Delsarte–Yudin bounds for 43 particles on the sphere S⁶ with the soft-core repulsion 1/(1 + r³)

N = 43 classical particles lie on the unit sphere in ℝ⁷, and r is the chord between two. The energy E sums 1/(1 + r³) over all 903 pairs, and E₀ is its minimum. Particles may coincide.

Bounds are rounded outwards (lower ones down, upper ones up). Gaps and the slack on the trial come from the printed bounds.

Write 1/(1 + r³) as f(t), with t = x·y = 1 − r²/2. The zonal polynomials of S⁶ are P₁ = t, P₂ = (7t² − 1)/6, P₃ = (3t³ − t)/2, P₄ = (33t⁴ − 18t² + 1)/16, P₅ = (143t⁵ − 110t³ + 15t)/48, … By the addition theorem, each structure factor S_k = 1 + (2/43) Σ_pairs P_k(t) is a sum of squares. For h = Σ c_k P_k,
E = 924.5 c₀ − 21.5 h(1) + Σ_pairs (f − h) + 21.5 Σ_(k≥1) c_k S_k,
so E₀ ≥ 924.5 c₀ − 21.5 h(1) if h ≤ f and c₁, c₂, … ≥ 0. Numerically f = 0.302 + 0.356 P₁ + 0.262 P₂ + 0.134 P₃ + 0.0381 P₄ − 0.0105 P₅ − 0.0248 P₆ − 0.0223 P₇ + … The negative P₅ term rules out h = f.

Linear programs find h, and interval arithmetic proves h ≤ f. The dual optimum (uncertified) gives a particle w partners at each contact point t, and its first negative S_k shows the least degree worth trying next.
degree | t (w) with w ≥ 0.01 | f(t) | lower bound | next S_k ≤ −0.002 (k ≤ 14) | seconds
1 | −0.024 (42) | 0.254 | 229.7 | S₂ = −6.0 | 0.06
2 | −1 (4.8), 0.101 (37.2) | 0.111, 0.293 | 246.10 | S₃ = −5.6 | 0.06
3 | −0.44 (17.3), 0.269 (24.7) | 0.17, 0.361 | 254.855 | S₄ = −0.55 | 0.08
4 | −0.462 (16), 0.24 (25.7), 1 (0.23) | 0.167, 0.348, 1 | 254.966 | – | 0.05

The best of 300 descents puts the particles on 42 sites, to within r = 0.02: 1 site holding 2 and 41 sites holding 1. Between sites t runs from −0.765 to 0.461. Its S_k start 0.00012, 0.00065, 0.0028, 0.10, 1.9, 1.6, 0.68. Its verified energy gives 254.966 ≤ E₀ ≤ 255.435. Random positions average 272.67, so the correlation energy (the amount that the upper bound saves) is 17.24. Relative to the correlation energy, the gap is 149% at degree 1, 54% at 2, 3.4% at 3 and 2.7% at 4.

A short certificate is exactly
h = 0.29899 + 0.3459 P₁ + 0.2367 P₂ + 0.1069 P₃ + 0.0115 P₄,
with h ≤ f proved on 24 subintervals. It has h(1) = 0.99999 against f(1) = 1, so E₀ ≥ 254.916. Its slack on the trial is 0.519. From unrounded values, the S_k supply 6.9% of that, including S₄ (4.8%). The table shares out the rest, assigning the trial's pairs to the nearest local minimum of f − h.
t | P₁, P₂, P₃, P₄ | f | h | pairs | share of slack
−0.461 | −0.461, 0.081, 0.084, −0.083 | 0.16681 | 0.16674 | 359 | 30.4%
0.24 | 0.24, −0.099, −0.099, 0.005 | 0.34795 | 0.34790 | 543 | 62.7%
1 | 1, 1, 1, 1 | 1.00000 | 0.99999 | 1 | under 0.1%

The same h gives E₀ ≥ 0.149495N² − 0.499995N for every N.
N | lower | trial's sites × occupancy | upper
41 | 230.801 | 1×2 + 39×1 | 231.215
42 | 242.709 | 1×2 + 40×1 | 243.176
43 | 254.916 | 1×2 + 41×1 | 255.435
44 | 267.422 | 44×1 | 267.998
45 | 280.227 | 45×1 | 280.857

Must particles come close? If all pairs have r ≥ r₀, h ≤ f is only needed there, and degree 14 gives E ≥ 255.240 for r₀ = 0.4, E ≥ 255.241 for r₀ = 0.5 and E ≥ 255.241 for r₀ = 0.6. The upper bound isn't exceeded, so this decides nothing.